An electron in a hexagonal nanocrystal with 24 facets

In nm, the crystal is cut out by x − z ≤ 4, 2x − z ≤ 7, 2x + z ≤ 7 and x + 2z ≤ 6, with their images under rotations by 60° about z. Bound the lowest eigenvalue λ of the continuum −∇² with hard walls, and the confinement energy 38.1λ/m meV for an effective mass of m = 0.1 electron masses.

Bounds are rounded outwards (lower ones down, upper ones up). Gaps, percentages and energies in meV come from the printed bounds.

facet | copies | corners | area | distance from (0, 0, 0) | copies×area/distance
x − z = 4 | 6 | (0, 0, −4), (3, √3, −1), (3, −√3, −1) | 3√6 | 2√2 | 9√3
2x − z = 7 | 6 | (3, −√3, −1), (3, √3, −1), (7/2, 7√3/6, 0), (7/2, −7√3/6, 0) | 13√15/12 | 7√5/5 | 65√3/14
2x + z = 7 | 6 | (7/2, −7√3/6, 0), (7/2, 7√3/6, 0), (8/3, 8√3/9, 5/3), (8/3, −8√3/9, 5/3) | 185√15/108 | 7√5/5 | 925√3/126
x + 2z = 6 | 6 | (8/3, −8√3/9, 5/3), (8/3, 8√3/9, 5/3), (0, 0, 3) | 32√15/27 | 6√5/5 | 160√3/27

The volume is 24√3 + 91√3/6 + 1295√3/54 + 128√3/9 = 2089√3/27, and a ball of that volume has a lower level (Faber–Krahn), so λ ≥ 0.9793. A trial state that is constant on scaled copies of the surface gives λ ≤ π²Σ(area/distance)/(3×volume) ≈ π²×46.610/(3×134.01), at most 1.145.

The section at height z has the area S = 32√3 + 16√3 z + 2√3 z² for −4 ≤ z ≤ −1, 49√3/2 + 7√3 z + √3 z²/2 for −1 ≤ z ≤ 0, 49√3/2 − 7√3 z + √3 z²/2 for 0 ≤ z ≤ 5/3 and 72√3 − 48√3 z + 8√3 z² for 5/3 ≤ z ≤ 3. By Faber–Krahn in the plane it costs at least V = (2.4048255…)²π/S, so the lowest level of −f″ + Vf is a lower bound. With each slab's least V, integrate −f″ + Vf = 0.841f downwards from f(3) = 0:

down to z | largest S | V ≥ | −f′/f
2.8 | 0.5543 | 32.7 | 6.96
2.4 | 4.988 | 3.64 | 2.31
2 | 13.86 | 1.31 | 1.31
1.6 | 25.25 | 0.719 | 0.826
1.2 | 29.13 | 0.623 | 0.553
0.8 | 33.29 | 0.545 | 0.353
0.4 | 37.72 | 0.481 | 0.181
0 | 42.44 | 0.428 | 0.011
−0.4 | 42.44 | 0.428 | −0.157
−0.8 | 37.72 | 0.481 | −0.325
−1.2 | 33.29 | 0.545 | −0.513
−1.6 | 27.16 | 0.668 | −0.736
−2 | 19.95 | 0.910 | −1.00
−2.4 | 13.86 | 1.31 | −1.34
−2.8 | 8.868 | 2.04 | −1.81
−3.2 | 4.988 | 3.64 | −2.25
−3.6 | 2.217 | 8.19 | −0.282
−4 | 0.5543 | 32.7 | 5.51

With no node, λ ≥ 0.841. Among states even under x → −x and y → −y, Liu's Crouzeix–Raviart bound (12298 faces) puts the first two levels above 0.961 and 1.98. Given the second, Lehmann–Goerisch turns each Ritz upper bound into a lower one, here with polynomials on 73 tetrahedra:

degree | functions | lower | upper | gap/upper | time
2 | 91 | 1.005 | 1.067 | 5.8% | 20 ms
3 | 313 | 1.0351 | 1.0380 | 0.28% | 50 ms
4 | 750 | 1.03638 | 1.03702 | 0.062% | 0.1 s
6 | 2561 | 1.03671 | 1.03683 | 0.012% | 0.5 s

With 1.03671 ≤ λ ≤ 1.03683, the energy is 394.986 to 395.033 meV, of which Faber–Krahn proves 94% and the slices 81%. The lowest level that is odd under x → −x lies in [1.9880, 1.9904], by the same method, so it is 362.39 to 363.36 meV higher.